N-representability conditions along a potential curve: starting from 7 electrons in 6 orbitals of the radical [CH2][Si](C)=C(C)F

We compare three geometries.
A. The radical C₄H₈FSi (SMILES [CH2][Si](C)=C(C)F, with its heavy atoms numbered from the left). Its heavy atoms lie in the xy plane. Bond lengths in Å: C1–Si 1.77; C4–C5 1.49.
B. The radical C₄H₈FSi, with its C4–C5 bond stretched from 1.49 to 1.90 Å. Its heavy atoms lie in the xy plane. Bond lengths in Å: C1–Si 1.77.
C. The radical C₄H₈FSi, with its C4–C5 bond stretched from 1.49 to 3.10 Å. Its heavy atoms lie in the xy plane. Bond lengths in Å: C1–Si 1.77.

We keep 7 electrons in 6 atom-centred combinations of ROHF/6-31G orbitals of the doublet, and freeze the other 48. They are 1 = p(F), 2 = sp(C4→C5), 3 = sp(C5→C4), 4 = pz(C1), 5 = pz(Si), 6 = pz(C4). At C, 2 = p(C4→C5) and 3 = p(C5→C4).

H = Σ h_pq E_pq + ½ Σ (pq|rs)(E_pq E_rs − δ_qr E_ps), where E_pq = a_p†a_q + b_p†b_q, and a and b annihilate up and down electrons. Our bounds are for this finite model, defined by these rounded integrals, with h_pq = h_qp, (pq|rs) = (qp|rs) = (rs|pq) and all others zero. Repulsion integrals under 2 were replaced by their mean field. All energies are in millihartree. H leaves out the nuclear repulsion and the frozen electrons' energy, which change with the geometry, so only the gaps can be compared between geometries. Each integral is given at A/B/C.
h11 = −2786/−2757/−2696, h22 = −2600/−2460/−2210, h33 = −2089/−1806/−1321, h44 = −1379/−1375/−1399, h55 = −1496/−1482/−1511, h66 = −2359/−2299/−2179, h12 = 73/83/101, h13 = −3/−3/1, h23 = −497/−227/−60, h45 = −80/−84/−84, h46 = 2/7/7, h56 = −82/−84/−91
(11|11) = 903/907/909, (11|22) = 336/332/318, (11|33) = 243/214/161, (11|44) = 152/152/152, (11|55) = 182/182/182, (11|66) = 354/359/359, (22|22) = 832/733/543, (22|33) = 503/395/230, (22|44) = 152/152/166, (22|55) = 231/229/249, (22|66) = 587/561/500, (33|33) = 787/690/542, (33|44) = 122/113/98, (33|55) = 178/162/135, (33|66) = 364/301/203, (44|44) = 567/568/568, (44|55) = 254/254/254, (44|66) = 160/161/161, (55|55) = 384/385/385, (55|66) = 240/242/242, (66|66) = 556/573/581
(12|12) = 2/2/2, (16|16) = 3/3/3, (23|23) = 14/10/10, (25|25) = 0/2/7, (26|26) = 67/57/31, (35|35) = 0/0/2, (36|36) = 3/2/3, (45|45) = 5/5/5, (56|56) = 3/3/3
(11|12) = 4/5/0, (11|13) = −8/−5/−5, (11|23) = 0/−5/−7, (11|45) = −2/0/0, (11|46) = −2/−2/−2, (22|12) = 14/8/0, (22|23) = 19/−2/−17, (22|45) = −7/−7/−7, (22|46) = 10/8/6, (22|56) = −8/−6/0, (33|12) = 6/4/3, (33|13) = 0/−4/−6, (33|23) = 13/−6/−27, (33|45) = −5/−4/−3, (33|46) = 2/0/0, (44|23) = 0/0/7, (44|45) = −9/−9/−9, (44|46) = 12/10/10, (44|56) = −6/−6/−6, (55|12) = 0/0/3, (55|13) = 0/2/3, (55|23) = 0/0/15, (55|45) = −4/−4/−4, (66|12) = 6/4/0, (66|23) = 2/−8/−16, (66|45) = −7/−7/−7, (66|46) = 8/7/7
(16|26) = 2/2/0, (23|56) = 0/0/2, (24|26) = 2/2/0, (25|26) = −5/−4/0, (25|35) = 0/0/4, (25|36) = 0/0/2, (26|36) = 4/0/−4

We want one set of conditions that bounds the energy E of the lowest doublet well at all three geometries. Which are needed where? The variational 2-RDM (two-electron reduced density matrix) lower bound, or bootstrap, is a semidefinite program. Its unknowns are the one- and two-body moments (expectation values), and it minimizes ⟨H⟩ under conditions that the true state meets. The moments that it finds, the minimizer, need not be those of any state. They can be taken real, and averaged over spin rotations and the changes of orbitals' signs that leave H unchanged. For an open shell, averaging over rotations makes the program smaller but the bound weaker. We start with the sum rules ⟨N⟩ = 7, ⟨E_pq N⟩ = 7⟨E_pq⟩ and ⟨S²⟩ = ¾, and with ⟨O†O⟩ ≥ 0 for every O that removes two electrons (the P condition), adds two (Q) or moves one (G). At each step we try further conditions, going on to larger ones, up to a limit, if none gains much. We shortlist them by their results, and from that list keep the cheapest that lowers the largest gap at least two thirds as much as the best.

For orbital 1, say, α1 = a1†a1, β1 = b1†b1, α1′ = 1 − α1, S1 is its spin, and s1 projects on single occupation. Numbers are computed in floating point unless they are called proved. Proved bounds are rounded outwards. Unproved energies and gains can be off by 1 in their last digit, as we round them so that they add up. Working uses the printed numbers, an expectation value given without working uses the unrounded moments, and a 0 may be a small number rounded.

The upper bounds come from trial states. Their main configurations are given as the number of electrons in each orbital, with their weights rounded down.
At A, the lowest doublet eigenvector is at −10298.544, with 211111 37.4%, 220111 14.0%, 202111 13.0%, 211201 8.6%, 211021 4.0%, 220201 3.3%.
At B, the lowest doublet eigenvector is at −9561.808, with 211111 41.6%, 220111 12.7%, 211201 9.5%, 202111 9.4%, 211021 4.4%, 211120 3.3%.
At C, the lowest doublet eigenvector is at −8820.609, with 211111 50.7%, 211201 11.1%, 220111 7.9%, 211021 5.5%, 211120 3.9%, 211102 3.6%.

Step 1. P, Q and G leave gaps of 4.238, 5.817 and 8.799.

We look at A. We show a few of the moments, rounded, in units of 10⁻⁴. We mostly pick ones that differ a lot from the trial state's, or that a test below depends on.
moment | meaning | trial state | minimizer
S2·S3 | spin correlation of sp(C4→C5) and sp(C5→C4) | −4272 | −4311
S2·S5 | spin correlation of sp(C4→C5) and pz(Si) | −88 | −150
S2·S6 | spin correlation of sp(C4→C5) and pz(C4) | 252 | 436
S3·S5 | spin correlation of sp(C5→C4) and pz(Si) | 83 | 177
S3·S6 | spin correlation of sp(C5→C4) and pz(C4) | −272 | −466
E65 | an electron from pz(Si) to pz(C4) | 4668 | 4703
E62² | a pair from sp(C4→C5) to pz(C4) | −31 | −145
Against the trial state, the minimizer changes the terms of H that move no electrons by −5.51. Among the others, it saves most on moving an electron from pz(Si) to pz(C4) (−0.77), then a pair from sp(C4→C5) to pz(C4) (−0.76).

To find the numbered tests, we scan thousands of simple inequalities at the minimizer, and pick a few that it breaks, favouring short ones with a large estimated gain.

Erdahl's T2 condition is ⟨O†O + OO†⟩ ≥ 0 for any sum O of products of a creator followed by two annihilators. The three-body terms cancel.
(1) This tests the amplitude for moving an electron from p(F) to sp(C5→C4) with the T2 operators u = b2†a2a3, v = b2†a1a2 and w = b6†a3a6, writing (u,v) for ⟨u†v + vu†⟩.
(u,u) = ⟨α2β2′α3 + α2′β2α3′⟩ = ⟨β2 − α2β2 + α2α3 − β2α3⟩ = 5144 − 2244 + 60 − 2934 = 26
(v,v) = ⟨α1α2β2′ + α1′α2′β2⟩ = ⟨α2 − α1′α2 + α1′β2 − α2β2⟩ = 5144 − 59 + 35 − 2244 = 2876
(w,w) = ⟨α3α6β6′ + α3′α6′β6⟩ = ⟨β6 + α3α6 − α3β6 − α6β6⟩ = 4851 + 2276 − 2587 − 487 = 4053
(u,v) = ⟨−a3†a1α2 + a3†a1β2⟩ = −538 + 275 = −263
(u,w) = ⟨a2†b6†b2a6⟩ = −291
(v,w) = 0
For O = 20u + 2v + w, (O,O) = 400(26) + 4(2876) + 4053 + 80(−263) + 40(−291) + 4(0) = −6723, which is impossible. The trial state gives 2437. Mixing in 6723/9160 ≈ 73% of the trial state would repair it, so alone it can close at most that much of the gap.

We look at B.
moment | meaning | trial state | minimizer
S2·S3 | spin correlation of sp(C4→C5) and sp(C5→C4) | −4690 | −4787
S2·S6 | spin correlation of sp(C4→C5) and pz(C4) | 466 | 703
S3·S6 | spin correlation of sp(C5→C4) and pz(C4) | −535 | −707
E65 | an electron from pz(Si) to pz(C4) | 4697 | 4733
E62² | a pair from sp(C4→C5) to pz(C4) | −39 | −145
Against the trial state, the minimizer changes the terms of H that move no electrons by −7.90. Among the others, it saves most on moving an electron from pz(Si) to pz(C4) (−0.83), then a pair from sp(C4→C5) to pz(C4) (−0.61), then an electron from pz(C1) to pz(C4) (−0.29).

(2) W = 5 S2·S3 − 3 S2·S6 vanishes unless sp(C4→C5) has an unpaired electron. If only orbital 3 has one too, W ≥ −15/4, and if only 6 has, W ≥ −¾. If both have, W is ½ in the quartet and −4 or 3 in the doublets. So W ≥ −4 s2.
⟨4 s2 + 5 S2·S3 − 3 S2·S6⟩ = 4(6476) + 5(−4787) − 3(703) = −140, which is impossible. The trial state gives 802. So alone it can close at most 140/942 ≈ 15% of the gap.

We look at C.
moment | meaning | trial state | minimizer
S3·S4 | spin correlation of p(C5→C4) and pz(C1) | −380 | 118
S3·S6 | spin correlation of p(C5→C4) and pz(C4) | −1243 | −682
S4·S5 | spin correlation of pz(C1) and pz(Si) | −4127 | −4279
S5·S6 | spin correlation of pz(Si) and pz(C4) | −2254 | −2592
E65 | an electron from pz(Si) to pz(C4) | 4619 | 4864
Against the trial state, the minimizer changes the terms of H that move no electrons by −6.14. Among the others, it saves most on moving an electron from pz(Si) to pz(C4) (−4.84).

(3) This tests the amplitude for moving an electron from pz(C1) to pz(C4) with the T2 operators u = b5†a4a5, v = b6†a4a6 and w = b4†a4a6.
(u,u) = ⟨α4α5β5′ + α4′α5′β5⟩ = ⟨β5 + α4α5 − α4β5 − α5β5⟩ = 576
(v,v) = ⟨α4α6β6′ + α4′α6′β6⟩ = ⟨β6 + α4α6 − α4β6 − α6β6⟩ = 5114
(w,w) = ⟨α4β4′α6 + α4′β4α6′⟩ = ⟨β4 − α4β4 + α4α6 − β4α6⟩ = 4627
(u,v) = ⟨−a5†b6†b5a6⟩ = −1728
(u,w) = ⟨−a6†b5†b4a5⟩ = −821
(v,w) = ⟨b6†b4 − b6†b4α4 − b6†b4α6⟩ = −716
For O = 6u + 2v + w, (O,O) = 36(576) + 4(5114) + 4627 + 24(−1728) + 12(−821) + 4(−716) = −8369, which is impossible. The trial state gives 2744. So alone it can close at most 8369/11113 ≈ 75% of the gap.

(4) X = α4 + α5 + α6 − 1 takes integer values, so X(X − 1) ≥ 0.
⟨½X(X − 1)⟩ = ⟨1 − α4 − α5 − α6 + α4α5 + α4α6 + α5α6⟩ = 10000 − 5428 − 4612 − 4910 + 577 + 2994 + 1132 = −247, which is impossible. The trial state gives 0.9.

T1 is like T2, but for products of three annihilators. Braces limit O to some orbitals. Three sets in braces give the orbitals for each of O's three factors. Doublet or quartet limits O to that spin. We can ask that a few orbitals have a positive reduced density matrix, with only the electron numbers and spins that the other orbitals can complete. Its higher moments are new unknowns, shared with any other condition on those orbitals.
A condition's cost is its number of Lagrange multipliers: one for an equation or inequality, and r(r + 1)/2 for each spin block with r rows, which makes 2034 for P, Q and G. Its gain is the rise in the bound when we add it and solve again.
To search for good orbitals for a type of condition, we estimate the gains of many choices at one geometry, solve with up to three of the most promising, and list the best at that geometry. Other candidates may just take the orbitals of a numbered test. In all we solve with 19 conditions, and list 12.
condition | cost | gain at A | gain at B | gain at C | largest gap
(1) alone | 1 | 0.795 | 0.378 | 0.002 | 8.797
(2) alone | 1 | 0.000 | 0.046 | 0.295 | 8.504
(3) alone | 1 | 0.000 | 0.009 | 1.416 | 7.383
(1) with any coefficients | 6 | 0.906 | 0.850 | 0.303 | 8.496
(4) for every choice of orbitals | 20 | 0.017 | 0.221 | 1.825 | 6.974
density matrix of {4,5,6} | 104 | 1.014 | 1.235 | 3.248 | 5.551
(2) for every choice of orbitals | 120 | 0.000 | 0.046 | 0.295 | 8.504
T2 on {5,6}†{4,5}{5,6} | 126 | 0.048 | 0.015 | 1.557 | 7.242
T1 on {4,5}{3,4,6}{3,5,6} | 181 | 1.065 | 1.262 | 2.977 | 5.822
quartet T2 on {1,2,3,6} | 300 | 0.948 | 0.925 | 0.437 | 8.362
quartet T2 on {2,4,5,6} | 300 | 0.642 | 0.963 | 3.019 | 5.780
T1 on {2,4}{2,3,6}{1,3,4,6} | 480 | 2.165 | 2.464 | 2.037 | 6.762
We keep the density matrix of {4,5,6}, and the gaps become 3.224, 4.582 and 5.551.

Step 2. The largest gap is at C.
moment | meaning | trial state | minimizer
S2·S3 | spin correlation of p(C4→C5) and p(C5→C4) | −5482 | −5709
S2·S4 | spin correlation of p(C4→C5) and pz(C1) | 338 | 64
S2·S6 | spin correlation of p(C4→C5) and pz(C4) | 936 | 1211
E32 | an electron from p(C4→C5) to p(C5→C4) | 7262 | 7171
E62² | a pair from p(C4→C5) to pz(C4) | −14 | −75

(5) W = S2·S3 − S2·S6 vanishes unless p(C4→C5) has an unpaired electron. If only orbital 3 has one too, W ≥ −¾, and if only 6 has, W ≥ −¼. If both have, W is 0 in the quartet and ±½√3 in the doublets. So, rounding down, W ≥ −⅞ s2.
⟨⅞ s2 + S2·S3 − S2·S6⟩ = ⅞(7787) + (−5709) − 1211 ≈ −106, which is impossible. The trial state gives 352.

(6) This tests the amplitude for moving an electron from p(F) to p(C5→C4) with the T2 operators u = b2†a2a3, v = b6†a3a6 and w = b2†a1a2.
(u,u) = ⟨α2β2′α3 + α2′β2α3′⟩ = ⟨β2 − α2β2 + α2α3 − β2α3⟩ = 5578 − 1684 + 309 − 4115 = 88
(v,v) = ⟨α3α6β6′ + α3′α6′β6⟩ = ⟨β6 + α3α6 − α3β6 − α6β6⟩ = 4926 + 2004 − 2749 − 548 = 3633
(w,w) = ⟨α1α2β2′ + α1′α2′β2⟩ = ⟨α2 − α1′α2 + α1′β2 − α2β2⟩ = 5578 − 279 + 242 − 1684 = 3857
(u,v) = ⟨a2†b6†b2a6⟩ = −808
(u,w) = ⟨−a3†a1α2 + a3†a1β2⟩ = −913 + 539 = −374
(v,w) = 0
For O = 9u + 2v + w, (O,O) = 81(88) + 4(3633) + 3857 + 36(−808) + 18(−374) + 4(0) = −10303, which is impossible. The trial state gives 6265. So alone it can close at most 10303/16568 ≈ 62% of the gap.

T2′ extends T2 by letting each of its two squares add its own single annihilators, on any of the same orbitals, to O.
We solve with 16 conditions, and list 7.
condition | cost | gain at A | gain at B | gain at C | largest gap
(6) alone | 1 | 0.000 | 0.064 | 0.743 | 4.808
T2′ on {1,2} | 81 | 0.000 | 0.000 | 0.000 | 5.551
density matrix of {2,3,6} | 104 | 2.029 | 2.655 | 2.170 | 3.381
(5) for every choice of orbitals | 120 | 0.000 | 0.000 | 0.141 | 5.410
T2 on {5,6}†{1,3}{2,3} | 126 | 0.964 | 1.406 | 1.125 | 4.426
T1 on {1,2,3,6} | 220 | 2.416 | 2.751 | 1.408 | 4.143
T1 on {2,3}{1,2,3,5}{1,3,5,6} | 510 | 2.533 | 3.065 | 2.074 | 3.477
We keep the density matrix of {2,3,6}, and the gaps become 1.195, 1.927 and 3.381.

Step 3. The largest gap is at C.
moment | meaning | trial state | minimizer
S2·S4 | spin correlation of p(C4→C5) and pz(C1) | 338 | −310
S2·S5 | spin correlation of p(C4→C5) and pz(Si) | −239 | 181
S3·S4 | spin correlation of p(C5→C4) and pz(C1) | −380 | 39
E65 | an electron from pz(Si) to pz(C4) | 4619 | 4669
E62² | a pair from p(C4→C5) to pz(C4) | −14 | −57

We solve with 23 conditions, and list 9.
condition | cost | gain at A | gain at B | gain at C | largest gap
T2′ on {1,2} | 81 | 0.000 | 0.000 | 0.000 | 3.381
density matrix of {2,4,6} | 104 | 0.002 | 0.025 | 0.150 | 3.231
T1 on {2,3}{4,5}{5,6} | 126 | 0.005 | 0.016 | 0.342 | 3.039
T1 on {1,2,3,6} | 220 | 0.630 | 0.471 | 0.117 | 3.264
T1 on {2,3,4,5} | 220 | 0.000 | 0.000 | 0.196 | 3.185
quartet T2 on {1,2,3,6} | 300 | 0.238 | 0.030 | 0.000 | 3.381
density matrix of {2,3,5,6} | 846 | 0.406 | 0.912 | 1.930 | 1.451
T1 on {2,3,4,5,6} | 875 | 0.274 | 0.687 | 1.166 | 2.215
quartet T2 on {2,3,4,5,6} | 1275 | 0.041 | 0.145 | 0.520 | 2.861
We keep the density matrix of {2,3,5,6}, and the gaps become 0.789, 1.015 and 1.451.

Step 4. The largest gap is at C.
moment | meaning | trial state | minimizer
S2·S4 | spin correlation of p(C4→C5) and pz(C1) | 338 | 96
S2·S5 | spin correlation of p(C4→C5) and pz(Si) | −239 | −351
S3·S4 | spin correlation of p(C5→C4) and pz(C1) | −380 | −92
E21 | an electron from p(F) to p(C4→C5) | −2202 | −2237
E65 | an electron from pz(Si) to pz(C4) | 4619 | 4704

We solve with 12 conditions, and list 5.
condition | cost | gain at A | gain at B | gain at C | largest gap
T2 on {5,6}†{2,3}{1,2,3} | 157 | 0.057 | 0.111 | 0.218 | 1.233
quartet T2 on {3,4,5,6} | 300 | 0.001 | 0.005 | 0.021 | 1.430
T2′ on {1,2,3} | 606 | 0.001 | 0.000 | 0.008 | 1.443
density matrix of {1,2,3,6} | 846 | 0.658 | 0.619 | 0.550 | 0.901
density matrix of {2,4,5,6} | 846 | 0.291 | 0.594 | 0.654 | 0.797
We keep the density matrix of {2,4,5,6}, and the gaps become 0.498, 0.421 and 0.797.

The non-parallelity error, the largest gap less the smallest, has gone from 4.561 to 0.376. For comparison, P, Q and G would leave 0.388, 0.894 and 2.008 with all of T1 at a cost of 2695, or 0.041, 0.140 and 0.496 with all of T2′ at a cost of 30201.

For the member of the multiplet with Sz = S, which S₊ annihilates, instead of the average over rotations, P, Q and G alone would cost 5772 and leave an energy gap of 1.332 at A, 1.870 at B and 3.491 at C.

For the conditions that we kept, the Lagrange multipliers write H as a constant plus terms with nonnegative expectation values (a sum-of-squares certificate, too long to print). Rounding them and the trial states, checking in exact arithmetic and rounding the result outwards proves −10299.042 ≤ E(A) ≤ −10298.543, −9562.230 ≤ E(B) ≤ −9561.808 and −8821.407 ≤ E(C) ≤ −8820.608.
Evaluating the certificate in the trial state shows where the remaining gap at C is, rounded so as to add up: 0.012 in P, 0.038 in Q, 0.341 in G, 0.001 in the density matrix of {4,5,6}, 0.342 in the density matrix of {2,3,5,6} and 0.063 in the density matrix of {2,4,5,6}. The other condition has under 0.001.